⁸⁷Rb in the f5/2–p3/2–p1/2–g9/2 shell model with a Gaussian force, spin 5/2

⁸⁷Rb is modelled as nine protons outside an inert ⁷⁸Ni core, in the finite basis of the orbits 0f5/2, 1p3/2, 1p1/2 and 0g9/2 at ε = 0, 1.1, 2.5 and 4 MeV. They interact only through the force v exp(−r₁₂²/b²), for oscillator orbitals of length b, with v = −24 MeV in spin singlets and −6 MeV in triplets. Bound E, the lowest of the 3,185 levels with spin I = 5/2 and either parity.

Bounds are rounded outwards (lower ones down, upper ones up). Gaps come from the printed numbers, and each set of other percentages is rounded to sum to 100%, counting any unlisted rest.

Some diagonal elements of the interaction V, in MeV:
f5/2–f5/2, J = 0, 2, 4: −1.44, −0.64, −0.32
f5/2–p3/2, J = 1…4: −0.30, −0.35, −0.23, −0.78
f5/2–p1/2, J = 2, 3: −0.69, −0.25
p3/2–p3/2, J = 0, 2: −1.55, −0.61
p3/2–p1/2, J = 1, 2: −0.22, −1.01
p1/2–p1/2, J = 0: −0.88
Between J = 0 pairs in f5/2, p3/2, p1/2, g9/2, V ≈ [−1.44, −0.44, −0.35, −0.92; −0.44, −1.55, −0.94, −0.57; −0.35, −0.94, −0.88, −0.36; −0.92, −0.57, −0.36, −1.52].

Average over all determinants of (f5/2)⁶ (p3/2)³. Pair counts times means of the unrounded V are 15·(−0.503) for f5/2–f5/2, 18·(−0.468) for f5/2–p3/2 and 3·(−0.768) for p3/2–p3/2. With Σε = 3.3, this centroid, taken without regard to spin, is −14.97.

H is the sum over 36 pairs of V + (ε₁ + ε₂)/8, whose lowest eigenvalues are at least −2.765 (J = 0⁺), −1.477 (J = 2⁺), −1.128 (J = 0⁺) and −0.773 (J = 4⁺). So E ≥ 36·(−2.765) ≥ −99.54. By Sasaki's bound one pair state holds at most (9 − 1)/2 = 4 pairs, so filling the multiplets gives E ≥ 4·(−2.765) + 20·(−1.477) + 4·(−1.128) + 8·(−0.773) ≥ −51.30.

Minimizing ⟨H⟩ over two-body density matrices that obey necessary conditions gives a lower bound. Coupled to good angular momentum, the matrix has 65 entries, with ⟨I²⟩ = 35/4 (which fixes the spin only on average). D, Q and G require ⟨O†O⟩ ≥ 0 for O = aa, a†a† and a†a, and T1 and T2 require ⟨O†O + OO†⟩ ≥ 0 for a†a†a† and a†a†a, in blocks labelled by the rank and parity of O. Where a row's optimum clearly violates a block not yet imposed, one is named.
conditions | blocks, largest size | E ≥ | gap | violated eigenvalue | time
D | 13, 6 | −74.94 | 1869% | G(1⁺): −5.4 | 30 ms
DQ | 26, 6 | −69.95 | 1713% | G(1⁺): −3.5 | 50 ms
DG | 29, 9 | −16.57 | 39% | Q(2⁺): −0.15 | 80 ms
DQG | 42, 9 | −16.44 | 35% | T1(5/2⁻): −0.031 | 0.1 s
+T1 | 63, 16 | −16.32 | 31% | T2(1/2⁻): −0.030 | 0.2 s
+T2 | 88, 50 | −16.15 | 26% | – | 1 s
From above, diagonalization in the better parity sector (16,763 states, 1 s) gives −15.32. So −16.15 ≤ E ≤ −15.32 MeV, with the lower bound from the +T2 row, whose own certificate isn't printed. Gaps to that upper bound are shares of 3.19 MeV, the depth of V's lowest eigenvalue.

In the trial state, the DQG certificate's squares make up its gap of 1.12 MeV (G 88%, D 11%, Q 1%). Of its 16 G blocks, these matter most. Listed, from unrounded values, are the lowest eigenvalue at the DQ optimum, the MeV lost if the block is dropped, its squares' value in the trial state, and the main transitions in its leading square.
block | eigenvalue | loss | value | transitions
(1⁺) | −3.50 | 2.4 | 0.43 | 23% p3/2→p3/2, 20% p1/2→p3/2, 18% f5/2→f5/2
(2⁻) | −2.30 | 0.49 | 0.06 | 98% g9/2→f5/2
(3⁺) | −3.50 | 0.24 | 0.23 | 89% g9/2→g9/2, 6% f5/2→f5/2
(3⁻) | −1.63 | 0.18 | 0.07 | 63% g9/2→f5/2, 35% g9/2→p3/2
(4⁻) | −1.63 | 0.10 | 0.05 | 39% g9/2→p1/2, 34% g9/2→f5/2, 23% g9/2→p3/2
(2⁺) | −3.50 | 0.061 | 0.12 | 47% p1/2→f5/2, 24% p1/2→p3/2, 19% p3/2→f5/2
(5⁻) | −1.63 | 0.013 | 0.02 | 66% g9/2→f5/2, 16% g9/2→p1/2, 15% g9/2→p3/2

The orbits' occupations (uncertified), and the number of pairs in the fullest J = 0 state:
optimum | f5/2 | p3/2 | p1/2 | g9/2 | pairs
DQ | 3.00 | 2.00 | 1.00 | 3.00 | 22.25
DQG | 5.40 | 3.10 | 0.28 | 0.22 | 1.42
+T1 | 5.36 | 3.06 | 0.37 | 0.21 | 1.47
+T2 | 5.40 | 3.04 | 0.35 | 0.21 | 1.50
diagonalization | 4.93 | 3.71 | 0.29 | 0.08 | 1.10

The lowest level of each of these spins, with the same H, has these two lower bounds and upper bound:
I | DQG | +T2 | E ≤
1/2 | −16.67 | −16.45 | −14.73
3/2 | −16.59 | −16.34 | −15.57
5/2 | −16.44 | −16.15 | −15.32
7/2 | −16.23 | −15.86 | −13.70
9/2 | −15.94 | −15.49 | −13.75
11/2 | −15.58 | −15.03 | −12.01
13/2 | −15.15 | −14.47 | −12.19
These figures can't order I = 1/2, 5/2 or 7/2 against I = 3/2. Above the I = 3/2 level, I = 9/2 lies at 0.08 to 2.59, I = 13/2 lies at 1.10 to 4.15 and I = 11/2 lies at 0.54 to 4.33 MeV.